Rydberg blockade on a 16-site patch of the honeycomb lattice, at detuning Δ = 0

16 atoms sit on a triangular grid of spacing 1 (dots are empty):
 .   1   .   .   .   .
   .   2   3   .   4   5
 .   6   .   7   8   .
   .   9  10   .  11   .
12  13   .  14  15   .
   .   .   .   .  16   .
A radius of 1.9 blockades 41 pairs. No such pair may be doubly excited. In units of half the Rabi frequency, H = −Σ σˣᵢ − Δk on the allowed configurations, where k counts excited atoms and Δ = 0. Bound the lowest energy E₀.

Bounds, including those on Hψ/ψ, ⟨k⟩ and the cliques' levels, are rounded outwards (lower ones down, upper ones up). Widths come from the printed bounds.

Keeping the blockade only inside the cliques {1,2,6}, {3,7,8,10}, {4,5}, {9,12,13}, {11,14,15,16} enlarges the space, which can only lower the energy. Each clique is then a superatom whose drive grows as √size, with lowest level −√4 = −2, −√3 > −1.733 and −√2 > −1.415, so E₀ ≥ −2×2 − 2×1.733 − 1.415 = −8.881.

Off-diagonal elements are ≤ 0, so E₀ ≥ min Hψ/ψ for any ψ > 0 (Barta). The N(k) configurations with k excitations leave at most F(k) atoms free to be excited. Take ψ = 0.55ᵏ. Then Hψ/ψ (last column) is lowest for an excited set that leaves the most free:
k | N | such a set | its free atoms | F | −k/0.55 − 0.55F ≥
0 | 1 | {} | {1…16} | 16 | −8.8
1 | 16 | {5} | {1,2,3,6,7,9…16} | 13 | −8.97
2 | 79 | {5,12} | {1,2,3,6,7,10,11,14,15,16} | 10 | −9.14
3 | 150 | {1,5,12} | {7,10,11,14,15,16} | 6 | −8.76
4 | 104 | {1,5,7,12} | {15,16} | 2 | −8.38
5 | 12 | {1,4,10,12,16} | {} | 0 | −9.1
So this ψ gives E₀ ≥ −9.14. From above, ψ = 0.5ᵏ weights the rows by N×0.25ᵏ ≈ 1, 4, 4.94, 2.34, 0.406, 0.0117. The unrounded weights give ⟨k⟩ ≥ 1.778, so E₀ ≤ −(2/0.5)⟨k⟩ ≤ −7.11.

Now let ψ be any function of k. Barta gives E₀ ≥ −8.88 if every ratio r(k) = ψ(k+1)/ψ(k) has F(k)r(k) ≤ 8.88 − k/r(k−1). Rounding each down:
  r(0) = 8.88/16 → 0.555
  r(1) = (8.88 − 1/0.555)/13 → 0.544
  r(2) = (8.88 − 2/0.544)/10 → 0.52
  r(3) = (8.88 − 3/0.52)/6 → 0.518
  r(4) = (8.88 − 4/0.518)/2 → 0.578
and finally 8.88 − 5/0.578 ≈ 0.23 ≥ 0. This is a tridiagonal eigenproblem with squared off-diagonals (k+1)F(k) = 16, 26, 30, 24, 10. Rayleigh's upper bound replaces F(k) by its mean (k+1)N(k+1)/N(k), giving 16, 2²×79/16 ≈ 19.8, 3²×150/79 ≈ 17.1, 4²×104/150 ≈ 11.1, 5²×12/104 ≈ 2.88.

Or each excited atom brings its own factor:
atoms | neighbours | factor | true occupation ≈
5, 12 | 5: {4,8} | 0.73 | 0.29
1, 16 | 1: {2,3,6} | 0.56 | 0.21
4, 13 | 4: {5,7,8,11} | 0.55 | 0.12
2, 15 | 2: {1,3,6,7,9} | 0.56 | 0.11
3, 14 | 3: {1,2,6,7,8,10} | 0.41 | 0.07
6, 11 | 6: {1,2,3,9,10,13} | 0.45 | 0.07
8, 9 | 8: {3,4,5,7,10,11,15} | 0.41 | 0.04
7, 10 | 7: {2,3,4,8,9,10,11,14} | 0.58 | 0.08
Of the 362 configurations, none is worse than the first of these three:
  {3,4,13,14} excited, none free: −2/0.41 − 2/0.55 ≥ −8.515
  none excited, all free: −4×0.56 − 4×0.41 − 2×0.55 − 2×0.73 − 2×0.45 − 2×0.58 ≥ −8.500
  {1,5,7,13,15} excited, none free: −2/0.56 − 1/0.73 − 1/0.58 − 1/0.55 ≥ −8.484
So E₀ ≥ −8.515, against −9.14 with one factor.

Barta's and Rayleigh's bounds, each optimized separately, with parameters counted after symmetry and widths relative to the 7.353 that driving provably gains:
  ψ(k), from the two tridiagonal eigenvalues (5 parameters): [−8.8730, −7.1408], 24%
  a factor per excited atom (8 parameters): [−8.4892, −7.3262], 16%
  × a function of k (12 parameters): [−7.8739, −7.3325], 7.4%
  × a factor per free atom (18 parameters): [−7.4592, −7.3520], 1.5%
  × pair factors at distance 2 in the blockade graph (40 parameters): [−7.4204, −7.3523], 0.93%
  eigenvector (all 362 configurations): [−7.3531, −7.3530]

Eigenvectors also give E₀ ≥ −6.88 at Δ = −0.25 and −7.8721 at 0.25. By concavity in Δ, the ground state's ⟨k⟩ lies between 4(7.353 − 6.88) = 1.892 and 4(7.8721 − 7.353) = 2.0764.